The order of the low levels of LiH₂³⁺ (isosceles triangle with apex angle 90°, R = 1.25 bohr)

Two electrons move in the continuum around fixed nuclei: H(1) and H(2) are each a distance R from Li, at an angle of 90°, where R = 1.25. In atomic units Ĥ = h₁ + h₂ + 1/r₁₂, with h = −∇²/2 − 1/r_H(1) − 3/r_Li − 1/r_H(2). Energies omit the nuclear repulsion, 2·3/1.25 + 1/1.768 ≈ 5.366. The point group is C2v, with H(1) at (0, 0.88, −0.53), Li at (0, 0, 0.35) and H(2) at (0, −0.88, −0.53). Levels are numbered 1¹A₁, 2¹A₁, … in each sector. How much of their order can be proved?

Bounds are rounded outwards (lower ones down, upper ones up). Gaps come from the printed numbers.

The states of h below −0.97 are counted by the eigenvalues above 1 of its Birman–Schwinger kernel. Expanding that in 1518 Sturmians, with a bound on the rest, shows that eigenvalue number 15 is at most 0.921, so there are only 14: 7×a₁ + 3×b₂ + 3×b₁ + a₂. Gaussian orbitals |i⟩ approximate those, and 4×b₂ + 7×a₁ + 3×b₁ + a₂ more allow for correlation. Bounds on their residuals prove h ≥ Σ eᵢ|i⟩⟨i| − 0.97(1 − P), where P projects on all 29. These are the main ones used below, with their radius about the centre of charge, their mean inverse distance from each kind of centre (which shows where they sit) and their e:

orbital | √⟨r²⟩ | ⟨1/r_H(1)⟩ | ⟨1/r_Li⟩ | e
1a₁ | 0.655 | 0.83 | 2.98 | −6.123
2a₁ | 1.28 | 1.04 | 1.02 | −2.937
1b₂ | 1.35 | 1.01 | 0.89 | −2.779
1b₁ | 1.46 | 0.66 | 0.89 | −2.344
3a₁ | 1.9 | 0.52 | 0.88 | −2.085

Without repulsion a configuration has its bare energy, the sum of its e. A state with an electron outside P is only known to lie above −6.123 − 0.97 = −7.093, a ceiling on every bound from these orbitals. Bazley's projection restores part of the repulsion: by Cauchy–Schwarz, 1/r₁₂ is at least the operator that is (Q r₁₂ Q)⁻¹ on a set Q of configurations and 0 elsewhere, so that replacement lowers every level. Here Q holds all 841 products, and the true Ĥ in the same space gives upper bounds (16 s). Each gap is relative to the level's distance below the one-electron ion at −6.122.

level | leading configuration (uncertified) | its bare energy | lower | upper | gap
1¹A₁ | (1a₁)² 96% | −6.123 − 6.123 = −12.246 | −10.642 | −10.528 | 2.6%
1³A₁ | 1a₁ 2a₁ 98% | −6.123 − 2.937 = −9.060 | −8.322 | −8.310 | 0.55%
2¹A₁ | 1a₁ 2a₁ 93% | −6.123 − 2.937 = −9.060 | −8.163 | −8.113 | 2.5%
1³B₂ | 1a₁ 1b₂ 98% | −6.123 − 2.779 = −8.902 | −8.156 | −8.144 | 0.59%
1¹B₂ | 1a₁ 1b₂ 95% | −6.123 − 2.779 = −8.902 | −8.068 | −8.040 | 1.5%
1³B₁ | 1a₁ 1b₁ 96% | −6.123 − 2.344 = −8.467 | −7.740 | −7.728 | 0.75%
1¹B₁ | 1a₁ 1b₁ 92% | −6.123 − 2.344 = −8.467 | −7.665 | −7.641 | 1.6%
2³A₁ | 1a₁ 3a₁ 95% | −6.123 − 2.085 = −8.208 | −7.568 | −7.560 | 0.56%
3¹A₁ | 1a₁ 3a₁ 90% | −6.123 − 2.085 = −8.208 | −7.489 | −7.466 | 1.7%

The same calculation puts every other level at −7.099 or above, so exactly 5·1 + 4·3 = 17 states lie lower, counting each level's spin and spatial degeneracy. The proved order is 1¹A₁ < 1³A₁ < {2¹A₁, 1³B₂} < 1¹B₂ < 1³B₁ < 1¹B₁ < 2³A₁ < 3¹A₁, with overlapping enclosures in braces.

Separate Temple–Lehmann bounds with correlated Gaussians narrow 1¹A₁ to [−10.5369044, −10.5368740], 1³A₁ to [−8.3126222, −8.3125301] and 1³B₂ to [−8.1467175, −8.1466608].

Where one configuration makes up at least half of both a triplet and a singlet of the same symmetry, the best of these enclosures test Hund's rule. The means are those of the pure configuration in each spin:

configuration | levels | ⟨r₁₂⟩ | ⟨1/r₁₂⟩ | singlet − triplet | lower level
1a₁ 2a₁ | 1³A₁, 2¹A₁ | 1.49, 1.36 | 0.780, 1.01 | [0.1495301, 0.1996222] | triplet
1a₁ 1b₂ | 1³B₂, 1¹B₂ | 1.48, 1.35 | 0.789, 0.944 | [0.0786608, 0.1067175] | triplet
1a₁ 1b₁ | 1³B₁, 1¹B₁ | 1.51, 1.40 | 0.785, 0.935 | [0.063, 0.099] | triplet
1a₁ 3a₁ | 2³A₁, 3¹A₁ | 1.72, 1.67 | 0.688, 0.840 | [0.071, 0.102] | triplet